# Anderson's bound from overlapping clusters, with boundary terms: 6 electrons in 6 orbitals of azete with its C1–H5 bond stretched to 1.55 Å

Azete (C₃H₃N, SMILES C1=CN=C1, with its heavy atoms numbered from the left), with its C1–H5 bond stretched from 1.07 to 1.55 Å. Bond lengths in Å: C1–C2 1.33; C2–N 1.53. We keep 6 electrons in 6 atom-centred combinations of RHF/6-31G* orbitals, and freeze the other 22. They are 1 = sp(C2→N), 2 = sp(N→C2), 3 = sp(C1→H5), 4 = s(H5), 5 = p(C1), 6 = p(C2). Only the Coulomb integrals (pp|qq) and the larger exchange integrals (pq|pq) are kept, and the mean field of the others is included in h. Off-diagonal elements of h that are smaller than 40 millihartree are dropped.

H = Σ h_pq E_pq + ½ Σ (pq|rs) (E_pq E_rs − δ_qr E_ps), where E_pq = a†_p↑ a_q↑ + a†_p↓ a_q↓. It is defined by these rounded integrals, in units of 10 millihartree, with h_pq = h_qp and (pq|rs) = (qp|rs) = (rs|pq). Any others are zero.
h11 = −229, h22 = −210, h33 = −234, h44 = −170, h55 = −221, h66 = −212, h12 = −38, h13 = 11, h14 = −4, h23 = 4, h34 = −21, h56 = −15
(11|11) = 78, (11|22) = 49, (11|33) = 29, (11|44) = 18, (11|55) = 33, (11|66) = 60, (22|22) = 89, (22|33) = 23, (22|44) = 15, (22|55) = 26, (22|66) = 36, (33|33) = 74, (33|44) = 40, (33|55) = 58, (33|66) = 30, (44|44) = 71, (44|55) = 31, (44|66) = 19, (55|55) = 62, (55|66) = 34, (66|66) = 62
(16|16) = 6, (35|35) = 6

Proved bounds are rounded outwards, and the gaps between them come from the printed numbers. Means, estimates and other approximate numbers below are rounded one at a time, so a list of them can miss its exact total in the last digit, and one that shows as zero may just be small. The bounds and gains that are used to compare choices come from unrounded coefficients, so a proof with rounded ones can differ from them. Choices that are combined are tuned again together, so their gains do not simply add.

The aim is to bound the lowest energy E of 6 electrons from below. If H is a sum of terms H_c on small clusters, and each has the lowest level e_c, then every H_c − e_c is a sum of squares, and E ≥ Σ e_c. Let z1 = E_11 − 1 be the excess of electrons in orbital 1, S1 its spin, T12 = E_12 + E_21 a hop and P12 = (E_12² + E_21²)/2 a pair hop, and so on.

## A trial state

For an upper bound use a Gutzwiller state ψ. Start from the determinant with these molecular orbitals, given as unnormalized combinations of orbitals 1 to 6:
two electrons in each of (15, 20, −2, 2, 0, 0), (−1, 0, 18, 20, 0, 0) and (0, 0, 0, 0, 20, 19)
Expand it in occupations of the original orbitals, and multiply each term by g_p for every doubly occupied p, with g = (0.95, 0.7, 0.9, 0.55, 0.65, 0.65).
Summing exactly over its determinants gives ⟨z⟩ ≈ (−0.12, 0.10, 0.10, −0.08, 0.03, −0.03) and E ≤ −892.64.

## Making H short-ranged

Choose a few clusters so that every hop and exchange integral lies in one, preferring those whose couplings are strong and share an orbital: A = {1, 2, 3}, B = {1, 2, 6}, C = {1, 3, 4} and D = {3, 5, 6}. We allow at most four clusters of three orbitals, and stop sooner if an extra one would add little in that respect.
In terms of the z, H has the constant −781, the linear terms −4 z1 − 16.5 z2 − 20 z3 − 11.5 z4 − 11 z5 − 5 z6, and the repulsion ½ Σ J_pq z_p z_q, with J_pq = (pp|qq) − ½ (pq|pq) for p ≠ q and J_pp = (pp|pp). An exchange integral also contributes (pq|pq)(P_pq − 2 S_p·S_q). The repulsion reaches beyond the clusters, so split it into a part that fits inside them and a long-ranged part W(z) that is a sum of squares when the charges add up to zero. The more is kept inside, the less is lost with W. Tuned numerically for clusters that share each term equally, and rounded, the part inside is
4.8 z1² + 20.8 z2² + 7.9 z3² + 28.8 z4² − 0.6 z5² + 10 z6² − 8.6 z1 z2 − 14.1 z1 z3 − 4.2 z1 z4 + 21.5 z1 z6 − 13.1 z2 z3 + 8.9 z2 z6 + 4.3 z3 z4 + 2.2 z3 z5 − 10.2 z3 z6 − 15.7 z5 z6
Exact elimination shows that the rest, W, is nonnegative for charges that add up to zero. So W(z − m) ≥ 0 for m = (−0.1, 0.1, 0.1, −0.1, 0, 0), which is near ⟨z⟩ and has the same sum as z. Dropping that square leaves W(z) − W(z − m), which has at most a constant and terms that are linear in z. Since Σ z = 0, we can also take a tuned chemical potential μ = −12.6 from every linear term and put it in the constant, which matters because the number of electrons in a cluster is not fixed. Then
H ≥ −781.006 + 9.61 z1 − 2.81 z2 − 5.85 z3 + 2.61 z4 + 3.08 z5 + 8.88 z6 + 4.8 z1² + 20.8 z2² + 7.9 z3² + 28.8 z4² − 0.6 z5² + 10 z6² − 8.6 z1 z2 − 14.1 z1 z3 − 4.2 z1 z4 + 21.5 z1 z6 − 13.1 z2 z3 + 8.9 z2 z6 + 4.3 z3 z4 + 2.2 z3 z5 − 10.2 z3 z6 − 15.7 z5 z6 − 38 T12 + 11 T13 − 4 T14 − 12 S1·S6 + 6 P16 + 4 T23 − 21 T34 − 12 S3·S5 + 6 P35 − 15 T56

## Equal shares

Divide each term about equally among the clusters that contain it:
HA = 3.2 z1 − 1.4 z2 − 1.9 z3 + 1.6 z1² + 10.4 z2² + 2.6 z3² − 4.3 z1 z2 − 19 T12 − 7 z1 z3 + 5.5 T13 − 13.1 z2 z3 + 4 T23
HB = 3.2 z1 − 1.41 z2 + 4.4 z6 + 1.6 z1² + 10.4 z2² + 5 z6² − 4.3 z1 z2 − 19 T12 + 21.5 z1 z6 − 12 S1·S6 + 6 P16 + 8.9 z2 z6
HC = 3.21 z1 − 1.9 z3 + 2.61 z4 + 1.6 z1² + 2.6 z3² + 28.8 z4² − 7.1 z1 z3 + 5.5 T13 − 4.2 z1 z4 − 4 T14 + 4.3 z3 z4 − 21 T34
HD = −2.05 z3 + 3.08 z5 + 4.48 z6 + 2.7 z3² − 0.6 z5² + 5 z6² + 2.2 z3 z5 − 12 S3·S5 + 6 P35 − 10.2 z3 z6 − 15.7 z5 z6 − 15 T56

| cluster | lowest level, rounded down, with its three best numbers of electrons |
| --- | --- |
| A | −31.94 with 2 (singlet); −32.59 with 3 (doublet); −31.32 with 4 (singlet) |
| B | −31.28 with 2 (singlet); −31.33 with 3 (doublet); −26.24 with 4 (singlet) |
| C | −32.38 with 2 (singlet); −32.36 with 3 (doublet); −30.4 with 4 (singlet) |
| D | −22.11 with 0 (singlet); −22.24 with 3 (doublet); −22.27 with 4 (singlet) |

So E ≥ −781.006 − 32.59 − 31.33 − 32.38 − 22.27 = −899.576.

## Where the clusters disagree

The bound can be low because we dropped a square, or because the separate ground states of the clusters fail to fit together into one state of all the electrons. To fit, they must at least agree about the orbitals that they share. We compare seven types of operator on those orbitals: charges, squared charges, products of charges, hops, spin couplings, pair hops and hops times charges, by which we mean (z_p + z_q) T_pq. Here are the means in those ground states, for up to three operators of each type, on which they differ most.

| operator | in each cluster | in ψ |
| --- | --- | --- |
| z1 | −0.11 in A, −0.08 in B, −0.99 in C | −0.12 |
| z3 | 0.05 in A, 0.02 in C, 0.98 in D | 0.10 |
| z6 | 0.00 in B, 0.20 in D | −0.03 |
| z1² | 0.42 in A, 0.39 in B, 0.99 in C | 0.41 |
| z3² | 0.06 in A, 0.35 in C, 1.00 in D | 0.35 |
| z6² | 0.00 in B, 0.39 in D | 0.30 |
| T12 | 1.89 in A, 1.92 in B | 1.92 |
| (z1 + z2) T12 | −0.05 in A, 0.00 in B | −0.02 |
| T13 | −0.40 in A, −0.16 in C | −0.26 |
| (z1 + z3) T13 | −0.08 in A, 0.12 in C | −0.01 |

Adding x times an operator to one cluster and taking it from another leaves the sum unchanged. To first order it raises the bound by x times the difference of the means, so it should be added where its mean is larger. But that holds only until another level of a cluster becomes its lowest, which can be almost at once, as tuning μ tends to leave two levels nearly tied. So the means are only a guide. Even operators that aren't in H can be moved.

Here is the bound when some types of operator may be moved in the best way, with μ and the split of the repulsion tuned again each time (computed, not proved). With exactly equal shares it is about −899.42, and all the types together would give about −895.44. To find which of them matter, add them one at a time, best first. Stop at four, or once all the rest would gain less than 1 millihartree or 8% of the remaining gap to the upper bound. Besides rounding, two things can make a proof fall short of these bounds: its tuning favours small coefficients, and leaves W a safety margin.

Alone: charges, −898.15; squared charges, −897.70; products of charges, −899.37; hops, −899.15; spin couplings, −899.35; pair hops, −899.38; hops times charges, −898.91. Take the squared charges.

Adding next: charges, −895.97; products of charges, −897.42; hops, −897.45; spin couplings, −897.43; pair hops, −897.53; hops times charges, −897.19. Take the charges.

Adding next: products of charges, −895.69; hops, −895.51; spin couplings, −895.71; pair hops, −895.60; hops times charges, −895.97. Take the hops.

## A second bound

Tuned again for that choice, and rounded, the part inside is
27 z1² + 39.5 z2² + 15.2 z3² + 25.5 z4² + 10 z5² + 22 z6² + 32 z1 z2 − 4.8 z1 z3 − 4 z1 z4 + 36 z1 z6 − 3.8 z2 z3 + 22 z2 z6 + 8.2 z3 z4 + 12.2 z3 z5 − 0.8 z3 z6 + 4 z5 z6
Exact elimination shows that the new W is also nonnegative for charges that add up to zero. With the same m, and μ = −13.6,
H ≥ −781 + 10.08 z1 − 2.42 z2 − 5.92 z3 + 2.58 z4 + 3.08 z5 + 9.08 z6 + 27 z1² + 39.5 z2² + 15.2 z3² + 25.5 z4² + 10 z5² + 22 z6² + 32 z1 z2 − 4.8 z1 z3 − 4 z1 z4 + 36 z1 z6 − 3.8 z2 z3 + 22 z2 z6 + 8.2 z3 z4 + 12.2 z3 z5 − 0.8 z3 z6 + 4 z5 z6 − 38 T12 + 11 T13 − 4 T14 − 12 S1·S6 + 6 P16 + 4 T23 − 21 T34 − 12 S3·S5 + 6 P35 − 15 T56

Letting the squared charges, charges and hops move, and rounding, gives
HA = −3.8 z1 − 5.8 z2 − 1.5 z3 + 7.9 z1² + 16.7 z2² + 0.2 z3² + 16 z1 z2 − 9.6 T12 − 2.4 z1 z3 + 4.7 T13 − 3.8 z2 z3 + 4 T23
HB = 12.3 z1 + 3.38 z2 + 1.3 z6 + 18.9 z1² + 22.8 z2² + z6² + 16 z1 z2 − 28.4 T12 + 36 z1 z6 − 12 S1·S6 + 6 P16 + 22 z2 z6
HC = 1.58 z1 − 3.6 z3 + 2.58 z4 + 0.2 z1² + 14.4 z3² + 25.5 z4² − 2.4 z1 z3 + 6.3 T13 − 4 z1 z4 − 4 T14 + 8.2 z3 z4 − 21 T34
HD = −0.82 z3 + 3.08 z5 + 7.78 z6 + 0.6 z3² + 10 z5² + 21 z6² + 12.2 z3 z5 − 12 S3·S5 + 6 P35 − 0.8 z3 z6 + 4 z5 z6 − 15 T56

| cluster | lowest level, rounded down, with its three best numbers of electrons |
| --- | --- |
| A | −16.98 with 2 (singlet); −17.01 with 3 (doublet); −17.03 with 4 (singlet) |
| B | −46.08 with 2 (singlet); −46.14 with 3 (doublet); −46.17 with 4 (singlet) |
| C | −31.06 with 2 (singlet); −31.15 with 3 (doublet); −31.15 with 4 (singlet) |
| D | −20.36 with 2 (singlet); −20.27 with 3 (doublet); −20.2 with 4 (singlet) |

So E ≥ −781 − 17.03 − 46.17 − 31.15 − 20.36 = −895.71.

The lower bound is at most 3.07 below the upper bound. Evaluating each nonnegative part in ψ shows where that slack lies.

| part | slack |
| --- | --- |
| the dropped square W(z − m) | 0.00 |
| cluster A, above its lowest level | 0.28 |
| cluster B, above its lowest level | 1.46 |
| cluster C, above its lowest level | 0.31 |
| cluster D, above its lowest level | 1.02 |

## Result

So −895.71 ≤ E ≤ −892.64 is proved for this Hamiltonian. The window is 3.07 wide (about 31 millihartree). Diagonalizing in floating point gives E ≈ −893.49, which isn't part of the proof.

# The same method for 6 electrons in 6 orbitals of azete with its C1–H5 bond stretched to 2.25 Å

Azete (C₃H₃N, SMILES C1=CN=C1, with its heavy atoms numbered from the left), with its C1–H5 bond stretched from 1.07 to 2.25 Å. Bond lengths in Å: C1–C2 1.33; C2–N 1.54. We keep 6 electrons in 6 atom-centred combinations of RHF/6-31G* orbitals, and freeze the other 22. They are 1 = sp(C2→N), 2 = sp(N→C2), 3 = sp(C1→H5), 4 = s(H5), 5 = p(C1), 6 = p(C2). Only the Coulomb integrals (pp|qq) and the larger exchange integrals (pq|pq) are kept, and the mean field of the others is included in h. Off-diagonal elements of h that are smaller than 40 millihartree are dropped.

H = Σ h_pq E_pq + ½ Σ (pq|rs) (E_pq E_rs − δ_qr E_ps), where E_pq = a†_p↑ a_q↑ + a†_p↓ a_q↓. It is defined by these rounded integrals, in units of 10 millihartree, with h_pq = h_qp and (pq|rs) = (qp|rs) = (rs|pq). Any others are zero.
h11 = −226, h22 = −207, h33 = −217, h44 = −146, h55 = −211, h66 = −209, h12 = −37, h13 = 12, h23 = 5, h34 = −9, h56 = −15
(11|11) = 78, (11|22) = 48, (11|33) = 29, (11|44) = 16, (11|55) = 33, (11|66) = 60, (22|22) = 88, (22|33) = 23, (22|44) = 14, (22|55) = 26, (22|66) = 36, (33|33) = 65, (33|44) = 29, (33|55) = 55, (33|66) = 30, (44|44) = 62, (44|55) = 23, (44|66) = 16, (55|55) = 62, (55|66) = 34, (66|66) = 62
(16|16) = 6, (35|35) = 5

The aim is to bound the lowest energy E of 6 electrons from below.

## A trial state

For an upper bound use a Gutzwiller state ψ. Start from the determinant with these molecular orbitals, given as unnormalized combinations of orbitals 1 to 6:
two electrons in each of (15, 20, −3, 3, 0, 0), (−2, −1, 10, 20, 0, 0) and (0, 0, 0, 0, 10, 9)
Expand it in occupations of the original orbitals, and multiply each term by g_p for every doubly occupied p, with g = (0.95, 0.7, 0.9, 0.2, 0.65, 0.65).
Summing exactly over its determinants gives ⟨z⟩ ≈ (−0.12, 0.10, 0.03, 0.00, 0.06, −0.06) and E ≤ −838.03.

## Making H short-ranged

Choose a few clusters so that every hop and exchange integral lies in one, preferring those whose couplings are strong and share an orbital: A = {1, 2, 3}, B = {1, 2, 6}, C = {1, 3, 4} and D = {3, 5, 6}. We allow at most four clusters of three orbitals, and stop sooner if an extra one would add little in that respect.
In terms of the z, H has the constant −749.5, the linear terms −4 z1 − 16 z2 − 21 z3 − 17 z4 − 11.5 z5 − 5 z6, and the repulsion ½ Σ J_pq z_p z_q, with J_pq = (pp|qq) − ½ (pq|pq) for p ≠ q and J_pp = (pp|pp). An exchange integral also contributes (pq|pq)(P_pq − 2 S_p·S_q). The repulsion reaches beyond the clusters, so split it into a part that fits inside them and a long-ranged part W(z) that is a sum of squares when the charges add up to zero. Tuned numerically for clusters that share each term equally, and rounded, the part inside is
5.9 z1² + 19.7 z2² + 12.9 z3² + 30.4 z4² + 0.9 z5² + 8.9 z6² − 9.3 z1 z2 − 13.6 z1 z3 − 5.5 z1 z4 + 20.7 z1 z6 − 11.9 z2 z3 + 7.3 z2 z6 + 9 z3 z4 + 10.7 z3 z5 − 5.8 z3 z6 − 15.9 z5 z6
Exact elimination shows that the rest, W, is nonnegative for charges that add up to zero. So W(z − m) ≥ 0 for m = (−0.1, 0.1, 0, 0, 0.1, −0.1), which is near ⟨z⟩ and has the same sum as z. Dropping that square leaves W(z) − W(z − m), which has at most a constant and terms that are linear in z. Since Σ z = 0, we can also take a tuned chemical potential μ = −12.9 from every linear term and put it in the constant, which matters because the number of electrons in a cluster is not fixed. Then
H ≥ −749.53 + 7.68 z1 − 4.24 z2 − 8.27 z3 − 4.15 z4 + 1.73 z5 + 7.71 z6 + 5.9 z1² + 19.7 z2² + 12.9 z3² + 30.4 z4² + 0.9 z5² + 8.9 z6² − 9.3 z1 z2 − 13.6 z1 z3 − 5.5 z1 z4 + 20.7 z1 z6 − 11.9 z2 z3 + 7.3 z2 z6 + 9 z3 z4 + 10.7 z3 z5 − 5.8 z3 z6 − 15.9 z5 z6 − 37 T12 + 12 T13 − 12 S1·S6 + 6 P16 + 5 T23 − 9 T34 − 10 S3·S5 + 5 P35 − 15 T56

## Equal shares

Divide each term about equally among the clusters that contain it:
HA = 2.6 z1 − 2.1 z2 − 2.8 z3 + 2 z1² + 9.8 z2² + 4.3 z3² − 4.7 z1 z2 − 18.5 T12 − 6.8 z1 z3 + 6 T13 − 11.9 z2 z3 + 5 T23
HB = 2.6 z1 − 2.14 z2 + 3.9 z6 + 2 z1² + 9.9 z2² + 4.5 z6² − 4.6 z1 z2 − 18.5 T12 + 20.7 z1 z6 − 12 S1·S6 + 6 P16 + 7.3 z2 z6
HC = 2.48 z1 − 2.8 z3 − 4.15 z4 + 1.9 z1² + 4.3 z3² + 30.4 z4² − 6.8 z1 z3 + 6 T13 − 5.5 z1 z4 + 9 z3 z4 − 9 T34
HD = −2.67 z3 + 1.73 z5 + 3.81 z6 + 4.3 z3² + 0.9 z5² + 4.4 z6² + 10.7 z3 z5 − 10 S3·S5 + 5 P35 − 5.8 z3 z6 − 15.9 z5 z6 − 15 T56

| cluster | lowest level, rounded down, with its three best numbers of electrons |
| --- | --- |
| A | −30.59 with 2 (singlet); −32.01 with 3 (doublet); −29.26 with 4 (singlet) |
| B | −30.29 with 2 (singlet); −30.3 with 3 (doublet); −26.28 with 4 (singlet) |
| C | −12.01 with 2 (singlet); −12.06 with 3 (doublet); −9.45 with 4 (singlet) |
| D | −21.7 with 2 (singlet); −21.73 with 3 (doublet); −21.67 with 4 (singlet) |

So E ≥ −749.53 − 32.01 − 30.3 − 12.06 − 21.73 = −845.63.

## Where the clusters disagree

The bound can be low because we dropped a square, or because the separate ground states of the clusters fail to fit together into one state of all the electrons. Here are the means in those ground states, for up to three operators of each type, on which they differ most.

| operator | in each cluster | in ψ |
| --- | --- | --- |
| z1 | −0.12 in A, −0.08 in B, −0.08 in C | −0.12 |
| z3 | 0.07 in A, 0.06 in C, 0.00 in D | 0.03 |
| z6 | 0.00 in B, −0.03 in D | −0.06 |
| z1² | 0.42 in A, 0.39 in B, 0.17 in C | 0.42 |
| z3² | 0.07 in A, 0.30 in C, 0.00 in D | 0.18 |
| z6² | 0.00 in B, 0.32 in D | 0.30 |
| T12 | 1.87 in A, 1.92 in B | 1.91 |
| S1·S2 | −0.42 in A, −0.45 in B | −0.42 |
| (z1 + z2) T12 | −0.06 in A, 0.00 in B | −0.02 |
| z1 z3 | −0.05 in A, −0.15 in C | −0.02 |
| T13 | −0.42 in A, −1.10 in C | −0.38 |
| S1·S3 | −0.02 in A, −0.27 in C | −0.02 |
| P13 | 0.02 in A, 0.14 in C | 0.02 |
| (z1 + z3) T13 | −0.10 in A, 0.03 in C | 0.00 |

Here is the bound when some types of operator may be moved in the best way, with μ and the split of the repulsion tuned again each time (computed, not proved). With exactly equal shares it is about −845.54, and all the types together would give about −841.53.

Alone: charges, −844.35; squared charges, −843.89; products of charges, −845.37; hops, −844.87; spin couplings, −845.05; pair hops, −845.16; hops times charges, −844.71. Take the squared charges.

Adding next: charges, −842.24; products of charges, −843.73; hops, −843.19; spin couplings, −843.37; pair hops, −843.54; hops times charges, −843.06. Take the charges.

Adding next: products of charges, −841.98; hops, −841.69; spin couplings, −841.79; pair hops, −841.97; hops times charges, −842.22. Take the hops.

## A second bound

Tuned again for that choice, and rounded, the part inside is
23.8 z1² + 35.8 z2² + 11.6 z3² + 25.1 z4² + 10.6 z5² + 17.3 z6² + 24.7 z1 z2 − 6.9 z1 z3 − 4.9 z1 z4 + 31 z1 z6 − 6 z2 z3 + 17 z2 z6 + 2.3 z3 z4 + 14.2 z3 z5 − 1.3 z3 z6
Exact elimination shows that the new W is also nonnegative for charges that add up to zero. With the same m, and μ = −10.2,
H ≥ −749.502 + 6.19 z1 − 5.79 z2 − 10.79 z3 − 6.79 z4 − 1.32 z5 + 5.16 z6 + 23.8 z1² + 35.8 z2² + 11.6 z3² + 25.1 z4² + 10.6 z5² + 17.3 z6² + 24.7 z1 z2 − 6.9 z1 z3 − 4.9 z1 z4 + 31 z1 z6 − 6 z2 z3 + 17 z2 z6 + 2.3 z3 z4 + 14.2 z3 z5 − 1.3 z3 z6 − 37 T12 + 12 T13 − 12 S1·S6 + 6 P16 + 5 T23 − 9 T34 − 10 S3·S5 + 5 P35 − 15 T56

Letting the squared charges, charges and hops move, and rounding, gives
HA = −2.2 z1 − 5.5 z2 − 2.6 z3 + 7.5 z1² + 18.9 z2² + 0.4 z3² + 12.3 z1 z2 − 15.7 T12 − 3.5 z1 z3 + 8.2 T13 − 6 z2 z3 + 5 T23
HB = 7.8 z1 − 0.29 z2 + 1.6 z6 + 16.3 z1² + 16.9 z2² + 1.3 z6² + 12.4 z1 z2 − 21.3 T12 + 31 z1 z6 − 12 S1·S6 + 6 P16 + 17 z2 z6
HC = 0.59 z1 − 7.1 z3 − 6.79 z4 + 9.9 z3² + 25.1 z4² − 3.4 z1 z3 + 3.8 T13 − 4.9 z1 z4 + 2.3 z3 z4 − 9 T34
HD = −1.09 z3 − 1.32 z5 + 3.56 z6 + 1.3 z3² + 10.6 z5² + 16 z6² + 14.2 z3 z5 − 10 S3·S5 + 5 P35 − 1.3 z3 z6 − 15 T56

| cluster | lowest level, rounded down, with its three best numbers of electrons |
| --- | --- |
| A | −28.55 with 2 (singlet); −28.55 with 3 (doublet); −28.54 with 4 (singlet) |
| B | −34.32 with 2 (singlet); −34.36 with 3 (doublet); −34.34 with 4 (singlet) |
| C | −9.25 with 2 (singlet); −9.23 with 3 (doublet); −9.27 with 4 (singlet) |
| D | −20.17 with 2 (singlet); −20.2 with 3 (doublet); −20.2 with 4 (singlet) |

So E ≥ −749.502 − 28.55 − 34.36 − 9.27 − 20.2 = −841.882.

The lower bound is at most 3.86 below the upper bound.

| part | slack |
| --- | --- |
| the dropped square W(z − m) | 0.09 |
| cluster A, above its lowest level | 0.69 |
| cluster B, above its lowest level | 2.03 |
| cluster C, above its lowest level | 0.28 |
| cluster D, above its lowest level | 0.76 |
| rounding of the total and of the rows above | 0.01 |

## Result

So, rounding outwards, −841.89 ≤ E ≤ −838.03 is proved for this Hamiltonian. The window is 3.86 wide (about 39 millihartree). Diagonalizing in floating point gives E ≈ −839.07, which isn't part of the proof.

# The same method for H₇⁻ on a cubic lattice with spacing 2.25 Å

H₇⁻, on the sites (0,1,0), (0,1,1), (1,0,1), (1,1,1), (2,0,1), (2,1,1), (3,1,1) of a cubic lattice with spacing 2.25 Å. We keep all 8 electrons, in 7 atom-centred combinations of RHF/STO-6G orbitals. They are 1 = s(H1), 2 = s(H2), 3 = s(H3), 4 = s(H4), 5 = s(H5), 6 = s(H6), 7 = s(H7). Only the Coulomb integrals (pp|qq) are kept, and the mean field of the others is included in h. Off-diagonal elements of h that are smaller than 40 millihartree are dropped.

H = Σ h_pq E_pq + ½ Σ (pq|rs) (E_pq E_rs − δ_qr E_ps), where E_pq = a†_p↑ a_q↑ + a†_p↓ a_q↓. It is defined by these rounded integrals, in units of 5 millihartree, with h_pq = h_qp and (pq|rs) = (qp|rs) = (rs|pq). Any others are zero.
h11 = −257, h22 = −283, h33 = −303, h44 = −326, h55 = −295, h66 = −313, h77 = −250, h12 = −8, h24 = −8, h34 = −8, h35 = −8, h46 = −8, h56 = −8, h67 = −8
(11|11) = 156, (11|22) = 47, (11|33) = 27, (11|44) = 33, (11|55) = 19, (11|66) = 21, (11|77) = 15, (22|22) = 156, (22|33) = 33, (22|44) = 47, (22|55) = 21, (22|66) = 24, (22|77) = 16, (33|33) = 156, (33|44) = 47, (33|55) = 47, (33|66) = 33, (33|77) = 21, (44|44) = 157, (44|55) = 33, (44|66) = 47, (44|77) = 24, (55|55) = 156, (55|66) = 47, (55|77) = 33, (66|66) = 157, (66|77) = 47, (77|77) = 156

The aim is to bound the lowest energy E of 8 electrons from below.

## A trial state

For an upper bound use a Gutzwiller state ψ. Start from the determinant with these molecular orbitals, given as unnormalized combinations of orbitals 1 to 7:
two electrons in each of (−8, 18, 19, 50, −11, 15, −4), (2, −2, 31, 1, 50, 6, −2), (2, −1, −5, 0, 6, 18, 50) and (50, 22, −2, 1, 1, −1, 1)
Expand it in occupations of the original orbitals, and multiply each term by g_p for every doubly occupied p, with g = (0.1, 0.3, 0.2, 0.2, 0.1, 0.3, 0.05).
Summing exactly over its determinants gives ⟨z⟩ ≈ (0.12, 0.16, 0.14, 0.37, 0.10, 0.09, 0.02) and E ≤ −1306.46.

## Making H short-ranged

Choose a few clusters so that every hop and exchange integral lies in one, preferring those whose couplings are strong and share an orbital: A = {1, 2, 3, 4}, B = {2, 4, 6, 7} and C = {3, 4, 5, 6}. We allow at most three clusters of four orbitals, and stop sooner if an extra one would add little in that respect.
In terms of the z, H has the constant −1345, the linear terms −17 z1 − 17 z2 − 17 z3 − 16.5 z4 − 17 z5 − 15.5 z6 − 16 z7, and the repulsion ½ Σ J_pq z_p z_q, with J_pq = (pp|qq). The repulsion reaches beyond the clusters, so split it into a part that fits inside them and a long-ranged part W(z) that is a sum of squares when the charges add up to zero. Tuned numerically for clusters that share each term equally, and rounded, the part inside is
77.5 z1² + 75.5 z2² + 71.5 z3² + 60.8 z4² + 59.5 z5² + 58 z6² + 63.5 z7² + 44 z1 z2 + 20 z1 z3 + 14.8 z1 z4 + 24 z2 z3 + 26.8 z2 z4 + z2 z6 − z2 z7 + 22.8 z3 z4 + 22 z3 z5 + 6 z3 z6 − 3.2 z4 z5 + 8.8 z4 z6 − 8.2 z4 z7 + 8 z5 z6 + 12 z6 z7
Exact elimination shows that the rest, W, is nonnegative for charges that add up to zero. So W(z − m) ≥ 0 for m = (0.1, 0.2, 0.1, 0.4, 0.1, 0.1, 0), which is near ⟨z⟩ and has the same sum as z. Dropping that square leaves W(z) − W(z − m), which has at most a constant and terms that are linear in z. Since Σ z = 1, we can also take a tuned chemical potential μ = 62.1 from every linear term and put it in the constant, which matters because the number of electrons in a cluster is not fixed. Then
H ≥ −1295.08 − 66.42 z1 − 64.42 z2 − 60.42 z3 − 48.72 z4 − 48.42 z5 − 44.92 z6 − 51.42 z7 + 77.5 z1² + 75.5 z2² + 71.5 z3² + 60.8 z4² + 59.5 z5² + 58 z6² + 63.5 z7² + 44 z1 z2 + 20 z1 z3 + 14.8 z1 z4 + 24 z2 z3 + 26.8 z2 z4 + z2 z6 − z2 z7 + 22.8 z3 z4 + 22 z3 z5 + 6 z3 z6 − 3.2 z4 z5 + 8.8 z4 z6 − 8.2 z4 z7 + 8 z5 z6 + 12 z6 z7 − 8 T12 − 8 T24 − 8 T34 − 8 T35 − 8 T46 − 8 T56 − 8 T67

## Equal shares

Divide each term about equally among the clusters that contain it:
HA = −66.42 z1 − 32.2 z2 − 30.2 z3 − 16.2 z4 + 77.5 z1² + 37.8 z2² + 35.8 z3² + 20.3 z4² + 44 z1 z2 − 8 T12 + 20 z1 z3 + 14.8 z1 z4 + 24 z2 z3 + 13.4 z2 z4 − 4 T24 + 11.4 z3 z4 − 4 T34
HB = −32.22 z2 − 16.2 z4 − 22.5 z6 − 51.42 z7 + 37.7 z2² + 20.3 z4² + 29 z6² + 63.5 z7² + 13.4 z2 z4 − 4 T24 + z2 z6 − z2 z7 + 4.4 z4 z6 − 4 T46 − 8.2 z4 z7 + 12 z6 z7 − 8 T67
HC = −30.22 z3 − 16.32 z4 − 48.42 z5 − 22.42 z6 + 35.7 z3² + 20.2 z4² + 59.5 z5² + 29 z6² + 11.4 z3 z4 − 4 T34 + 22 z3 z5 − 8 T35 + 6 z3 z6 − 3.2 z4 z5 + 4.4 z4 z6 − 4 T46 + 8 z5 z6 − 8 T56

| cluster | lowest level, rounded down, with its three best numbers of electrons |
| --- | --- |
| A | −6.28 with 4 (singlet); −5.9 with 5 (doublet); 14.65 with 6 (singlet) |
| B | −5.45 with 4 (singlet); −5.43 with 5 (doublet); −0.29 with 6 (singlet) |
| C | −7.04 with 4 (singlet); −7.22 with 5 (doublet); −1.63 with 6 (singlet) |

So E ≥ −1295.08 − 6.28 − 5.45 − 7.22 = −1314.03.

## Where the clusters disagree

The bound can be low because we dropped a square, or because the separate ground states of the clusters fail to fit together into one state of all the electrons. Here are the means in those ground states, for up to three operators of each type, on which they differ most.

| operator | in each cluster | in ψ |
| --- | --- | --- |
| z3 | 0.02 in A, 0.22 in C | 0.14 |
| z4 | −0.03 in A, −0.03 in B, 0.26 in C | 0.37 |
| z6 | −0.03 in B, 0.29 in C | 0.09 |
| z3² | 0.04 in A, 0.26 in C | 0.16 |
| z4² | 0.05 in A, 0.05 in B, 0.28 in C | 0.38 |
| z6² | 0.06 in B, 0.31 in C | 0.12 |
| z2 z4 | −0.01 in A, −0.04 in B | −0.01 |
| T24 | 0.28 in A, 0.73 in B | 0.70 |
| S2·S4 | −0.10 in A, −0.70 in B | −0.11 |
| (z2 + z4) T24 | −0.03 in A, 0.00 in B | 0.49 |
| T34 | 0.72 in A, 0.24 in C | 0.57 |
| S3·S4 | −0.70 in A, 0.10 in C | −0.06 |
| P34 | 0.03 in A, 0.00 in C | 0.00 |
| (z3 + z4) T34 | 0.00 in A, 0.16 in C | 0.43 |
| T46 | 0.25 in B, 0.88 in C | 0.51 |
| S4·S6 | −0.11 in B, −0.30 in C | −0.07 |
| (z4 + z6) T46 | −0.01 in B, 0.52 in C | 0.35 |

Here is the bound when some types of operator may be moved in the best way, with μ and the split of the repulsion tuned again each time (computed, not proved). With exactly equal shares it is about −1314.00, and all the types together would give about −1311.30.

Alone: charges, −1313.51; squared charges, −1313.49; products of charges, −1313.83; hops, −1313.72; spin couplings, −1313.58; pair hops, −1313.85; hops times charges, −1313.87. Take the squared charges.

Adding next: charges, −1312.33; products of charges, −1313.43; hops, −1313.05; spin couplings, −1313.05; pair hops, −1313.40; hops times charges, −1313.08. Take the charges.

Adding next: products of charges, −1311.91; hops, −1311.59; spin couplings, −1312.00; pair hops, −1312.01; hops times charges, −1312.04. Take the hops.

## A second bound

Tuned again for that choice, and rounded, the part inside is
77.5 z1² + 75.5 z2² + 71.5 z3² + 64 z4² + 59.5 z5² + 58 z6² + 63.5 z7² + 44 z1 z2 + 20 z1 z3 + 18 z1 z4 + 24 z2 z3 + 30 z2 z4 + z2 z6 − z2 z7 + 26 z3 z4 + 22 z3 z5 + 6 z3 z6 + 12 z4 z6 − 5 z4 z7 + 8 z5 z6 + 12 z6 z7
Exact elimination shows that the new W is also nonnegative for charges that add up to zero. With the same m, and μ = 60.8,
H ≥ −1295.1 − 66.4 z1 − 64.4 z2 − 60.4 z3 − 51.9 z4 − 48.4 z5 − 44.9 z6 − 51.4 z7 + 77.5 z1² + 75.5 z2² + 71.5 z3² + 64 z4² + 59.5 z5² + 58 z6² + 63.5 z7² + 44 z1 z2 + 20 z1 z3 + 18 z1 z4 + 24 z2 z3 + 30 z2 z4 + z2 z6 − z2 z7 + 26 z3 z4 + 22 z3 z5 + 6 z3 z6 + 12 z4 z6 − 5 z4 z7 + 8 z5 z6 + 12 z6 z7 − 8 T12 − 8 T24 − 8 T34 − 8 T35 − 8 T46 − 8 T56 − 8 T67

Letting the squared charges, charges and hops move, and rounding, gives
HA = −66.4 z1 − 55.8 z2 − 14.7 z3 − 22.4 z4 + 77.5 z1² + 65.9 z2² + 18.1 z3² + 28 z4² + 44 z1 z2 − 8 T12 + 20 z1 z3 + 18 z1 z4 + 24 z2 z3 + 15 z2 z4 − 7.2 T24 + 13 z3 z4 − 2.7 T34
HB = −8.6 z2 − 12.1 z4 − 24.6 z6 − 51.4 z7 + 9.6 z2² + 14.5 z4² + 30.6 z6² + 63.5 z7² + 15 z2 z4 − 0.8 T24 + z2 z6 − z2 z7 + 6 z4 z6 − 2.9 T46 − 5 z4 z7 + 12 z6 z7 − 8 T67
HC = −45.7 z3 − 17.4 z4 − 48.4 z5 − 20.3 z6 + 53.4 z3² + 21.5 z4² + 59.5 z5² + 27.4 z6² + 13 z3 z4 − 5.3 T34 + 22 z3 z5 − 8 T35 + 6 z3 z6 + 6 z4 z6 − 5.1 T46 + 8 z5 z6 − 8 T56

| cluster | lowest level, rounded down, with its three best numbers of electrons |
| --- | --- |
| A | −4.96 with 4 (singlet); −4.94 with 5 (doublet); 15.79 with 6 (singlet) |
| B | −3.94 with 4 (singlet); −3.94 with 5 (doublet); 0.77 with 6 (singlet) |
| C | −7.62 with 4 (singlet); −7.64 with 5 (doublet); 0.13 with 6 (singlet) |

So E ≥ −1295.1 − 4.96 − 3.94 − 7.64 = −1311.64.

The lower bound is at most 5.18 below the upper bound.

| part | slack |
| --- | --- |
| the dropped square W(z − m) | 0.00 |
| cluster A, above its lowest level | 0.88 |
| cluster B, above its lowest level | 1.45 |
| cluster C, above its lowest level | 2.85 |

## Result

So −1311.64 ≤ E ≤ −1306.46 is proved for this Hamiltonian. The window is 5.18 wide (about 26 millihartree). Diagonalizing in floating point gives E ≈ −1308.02, which isn't part of the proof.